Spectral gap of a quantum graph with eight vertices and 16 wires

The wires are AC, BC, BD, CD, DE, DH, EF, EH, GH of length 1; AB, AE, AF, AG, DG, FG, FH of length 2. The Hamiltonian is −d²/dx², with ψ continuous and outgoing slopes that add up to zero at each vertex, so λ₁ = 0. Bound the gap λ₂. Does an extra wire raise it or lower it?

Bounds are rounded outwards (lower ones down, upper ones up). Percentages and ratios come from the printed bounds.

No single cut disconnects the graph, so rearrangement compares it with a ring of the same length 23: λ₂ ≥ 4π²/529 ≥ 0.0746.

From above, take ψ linear on each wire, with A = 6, B = 12, C = 10, D = 3, E = −4, F = −9, G = −7, H = −6.

wire | ℓ | ∫ψ′² | ∫ψ | ∫ψ²
AB | 2 | 18 | 18 | 168
AC | 1 | 16 | 8 | 196/3
AE | 2 | 50 | 2 | 56/3
AF | 2 | 225/2 | −3 | 42
AG | 2 | 169/2 | −1 | 86/3
BC | 1 | 4 | 11 | 364/3
BD | 1 | 81 | 15/2 | 63
CD | 1 | 49 | 13/2 | 139/3
DE | 1 | 49 | −1/2 | 13/3
DG | 2 | 50 | −4 | 74/3
DH | 1 | 81 | −3/2 | 9
EF | 1 | 25 | −13/2 | 133/3
EH | 1 | 4 | −5 | 76/3
FG | 2 | 2 | −16 | 386/3
FH | 2 | 9/2 | −15 | 114
GH | 1 | 1 | −13/2 | 127/3
all | 23 | 1263/2 | −6 | 946

With its mean removed, λ₂ ≤ (1263/2)/(946 − (−6)²/23) = 29049/43444 ≤ 0.6687.

On all such functions, ∫ψ′² − 0.66∫ψ² has the diagonal (1.02, 1.62, 2.34, 3.18, 2.4, 0.96, 0.96, 2.4) and the off-diagonals −1.11 for ℓ = 1 and −0.72 for ℓ = 2. Of its pivots 1.02, 1.11, −2.09, 6.37, 2.87, 0.772, 1.07, 0.198, one is negative, so these functions' gap exceeds 0.66. The rest of a general ψ vanishes at the vertices, adds its energy without a cross term, and costs at least π²/4. By Cauchy–Schwarz, 1/λ₂ ≤ 1/0.66 + 4/π², so λ₂ ≥ 0.5207. Dividing the wires into equal elements, the same two arguments give:

length | nodes | lower | upper | width/upper | time
1 | 15 | 0.579 | 0.616 | 6.0% | 1 ms
1/2 | 38 | 0.5846 | 0.5935 | 1.5% | 2 ms
1/4 | 84 | 0.5858 | 0.5881 | 0.39% | 5 ms
1/8 | 176 | 0.58613 | 0.58669 | 0.095% | 20 ms

On a wire of length ℓ, a solution of energy k² is fixed by its end values, which allows an exact count. The number of levels below k² is Σ⌊kℓ/π⌋ plus the number of negative Gaussian pivots of the vertex matrix with diagonal Σ cot kℓ and off-diagonals −1/sin kℓ.

Here every kℓ is below π, so only the pivots count.

k | pivots, A to H | count
0.76565 | 1.20, 1.28, −4.08, 7.37, 3.80, 0.963, 1.32, 0.00067 | 1
0.76566 | 1.20, 1.28, −4.08, 7.37, 3.80, 0.963, 1.32, −5.0×10⁻⁵ | 2

The count alone gives 0.586219 ≤ λ₂ ≤ 0.586236, and its lower bound is 7.9 times the first one.

An extra wire adds both a connection and some length. The same count is repeated for four of the 28 pairs of vertices, starting where the trial ψ differs most.

added | ℓ | trial ψ at its vertices | new λ₂ ≥ | new λ₂ ≤ | change of midpoint
BF | 1 | 12, −9 | 0.74022 | 0.74024 | +26%
BF | 3 | 12, −9 | 0.61822 | 0.61823 | +5.5%
BF | 8 | 12, −9 | 0.17146 | 0.17147 | −71%
CE | 1 | 10, −4 | 0.65339 | 0.65340 | +11%
CE | 3 | 10, −4 | 0.56479 | 0.56480 | −3.7%
CE | 8 | 10, −4 | 0.17122 | 0.17123 | −71%
CD | 1 | 10, 3 | 0.58743 | 0.58744 | +0.21%
CD | 3 | 10, 3 | 0.48696 | 0.48698 | −17%
CD | 8 | 10, 3 | 0.16253 | 0.16254 | −72%
BC | 1 | 12, 10 | 0.53029 | 0.53030 | −9.5%
BC | 3 | 12, 10 | 0.39825 | 0.39826 | −32%
BC | 8 | 12, 10 | 0.14572 | 0.14573 | −75%

Among these, the largest rise is 26%, for BF of length 1, and the largest fall is 75%, for BC of length 8.